A spin-5 Bose gas with collision energies 0, 4, 6, 8, 8, 9: bounds for all particle numbers

N bosons of spin f = 5 share one spatial mode, so each has 11 states. With n_F the number of pairs of total spin F = 0, 2, 4, 6, 8, 10,
H = 4 n₂ + 6 n₄ + 8 n₆ + 8 n₈ + 9 n₁₀.
Bound the ground-state energy E_N for every N, and the energy per pair e = lim 2E_N/N².

Bounds are rounded outwards (lower ones down, upper ones up), and the certificate's constant and x_F terms down. Gaps and percentages come from the printed numbers, and pair fractions are rounded to sum to 1.

The energy per pair is linear in the fractions x_F of pairs with each F, and any condensate bounds it from above. In one Zeeman state the x_F are squared Clebsch–Gordan coefficients, and the energies are about 9 for |5⟩, 8.526 for |4⟩, 8.418 for |3⟩, 7.882 for |2⟩, 7.371 for |1⟩ and 6.898 for |0⟩. The lowest has x = (1/11, 50/429, 18/143, 80/561, 490/2717, 15876/46189). Among all superpositions of two Zeeman states, the following have the two lowest interior minima. The state √p |5⟩ + √(1 − p) |−5⟩ has at most 9 p² + 9 (1 − p)² + 7.88814 p(1 − p), which is at most 6.4721 at p = 1/2. The state √p |1⟩ + √(1 − p) |−1⟩ has at most 7.37107 p² + 7.37107 (1 − p)² + 12.08764 p(1 − p), which is at most 6.7075 at p = 1/2. A search over all 11 amplitudes finds nothing below the best of these, so e ≤ 6.4721, with x ≈ (0.091, 0.262, 0.126, 0.020, 0.001, 0.500).

For k = 1, …, 10, the rank-k multipole's square, N + 2 Σ R_k(F) n_F with the 6j symbol R_k(F) = 11{5 5 F; 5 5 k}, isn't negative. So G_k = Σ R_k(F) x_F ≥ −1/(N − 1), which tends to 0. Minimizing over the x_F under such conditions bounds e from below. Start from e ≥ 0 at x₀ = 1, and each time impose the violated one that gains most. Only the closest runners-up are named, and bounds come from the unrounded minima.
1. G₁ = (−30 x₀ − 27 x₂ − 20 x₄ − 9 x₆ + 6 x₈ + 25 x₁₀)/30 is −1 there. Imposing G₁ ≥ 0 gives e ≥ 4.9090, at x₀ = 5/11 and x₁₀ = 6/11. In its place, G₃ (which was −1.0) would give 4.6336, G₉ (which was −1.0) would give 3.5862 and G₅ (which was −1.0) would give 3.5056.
2. G₉ = (−16796 x₀ + 1938 x₂ + 7752 x₄ + 2109 x₆ + 134 x₈ + x₁₀)/16796 is −0.455 there. Imposing G₉ ≥ 0 gives e ≥ 6.4125, at x₀ ≈ 0.050, x₂ ≈ 0.428 and x₁₀ ≈ 0.522. In its place, G₅ (which was −0.42) would give 6.1301, G₃ (which was −0.27) would give 6.0474 and G₇ (which was −0.45) would give 6.0019.
3. G₃ = (−2730 x₀ − 1232 x₂ + 805 x₄ + 1036 x₆ − 924 x₈ + 900 x₁₀)/2730 is −0.071 there. Imposing G₃ ≥ 0 gives e ≥ 6.4318, at x₀ ≈ 0.097, x₂ ≈ 0.250, x₄ ≈ 0.148 and x₁₀ ≈ 0.505. In its place, G₈ (which was −0.14) would give 6.4307.
4. G₇ = (−6630 x₀ + 3366 x₂ − 2720 x₄ + 2439 x₆ + 1089 x₈ + 25 x₁₀)/6630 is −0.029 there. Imposing G₇ ≥ 0 gives e ≥ 6.4665, at x₀ ≈ 0.084, x₂ ≈ 0.273, x₄ ≈ 0.137 and x₁₀ ≈ 0.506.
5. G₈ = (41990 x₀ − 18734 x₂ + 6460 x₄ + 14611 x₆ + 2001 x₈ + 25 x₁₀)/41990 is −0.016 there. Imposing G₈ ≥ 0 gives e ≥ 6.4698, at x₀ ≈ 0.091, x₂ ≈ 0.263, x₄ ≈ 0.126, x₆ ≈ 0.019 and x₁₀ ≈ 0.501.
All 10 now hold. As Σ x_F = 1,
4 x₂ + 6 x₄ + 8 x₆ + 8 x₈ + 9 x₁₀ ≥ 6.46981 + 3.0236 G₁ + 4.304 G₉ + 2.2328 G₇ + 3.0905 G₈ + 0.37711 x₈,
so for every N, 6.46981 N(N − 1) − 12.6509 N ≤ 2E_N ≤ 6.4721 N(N − 1). This certificate is rounded.

Unrounded, the best condensate has, for k ≤ 8, G₁ = 0, G₂ ≈ 0.58, G₃ = 0, G₄ ≈ 0.15, G₅ = 0, G₆ ≈ 0.017, G₇ = 0, G₈ ≈ 0.00060. With its energy rounded up to 6.4721, the excess of 0.00229 over 6.46981 comes from the certificate's terms (multiplier times value in the unrounded state), led by 3.0905·0.000595 for G₈ (80%) and 0.37711·0.000920 for x₈ (15%). The other 5% is rounding.

Any q of the bosons have at least the q-particle ground energy, so that energy per pair also bounds e. It can be taken for the plain H, or after subtracting the best multiples of the G_k.
q | levels | e ≥, plain | e ≥, with G_k | gap | time
2 | 6 | 0.0000 | 6.4698 | 0.20% | 1 ms
3 | 18 | 4.5620 | 6.4698 | 0.20% | 0.2 s
4 | 55 | 4.5620 | 6.4699 | 0.19% | 0.6 s
6 | 338 | 5.4198 | 6.4708 | 0.11% | 2 s
Gaps are shares of 503/66 − 6.4721, the gain over the mean pair energy. So 6.4708 ≤ e ≤ 6.4721, with the lower bound from the row q = 6, whose own certificate isn't printed. With the energy capped at that upper bound, the linear program proves that the optimal condensate has 0.090 ≤ x₀ and a spin per boson, √(30 G₁), of at most 0.15.

At finite N, the bounds on E_N are:
N | ≥ (same certificate) | ≥ (linear program at this N) | ≤ (diagonalization) | ≤ (condensate)
5 | 33.0 | 48.4 | 54.2 | 64.8
6 | 59.0 | 77.5 | 81.3 | 97.1
8 | 130.5 | 155.1 | 161.2 | 181.3
9 | 175.9 | 203.6 | 213.3 | 233.0
12 | 351.1 | 387.9 | 398.2 | 427.2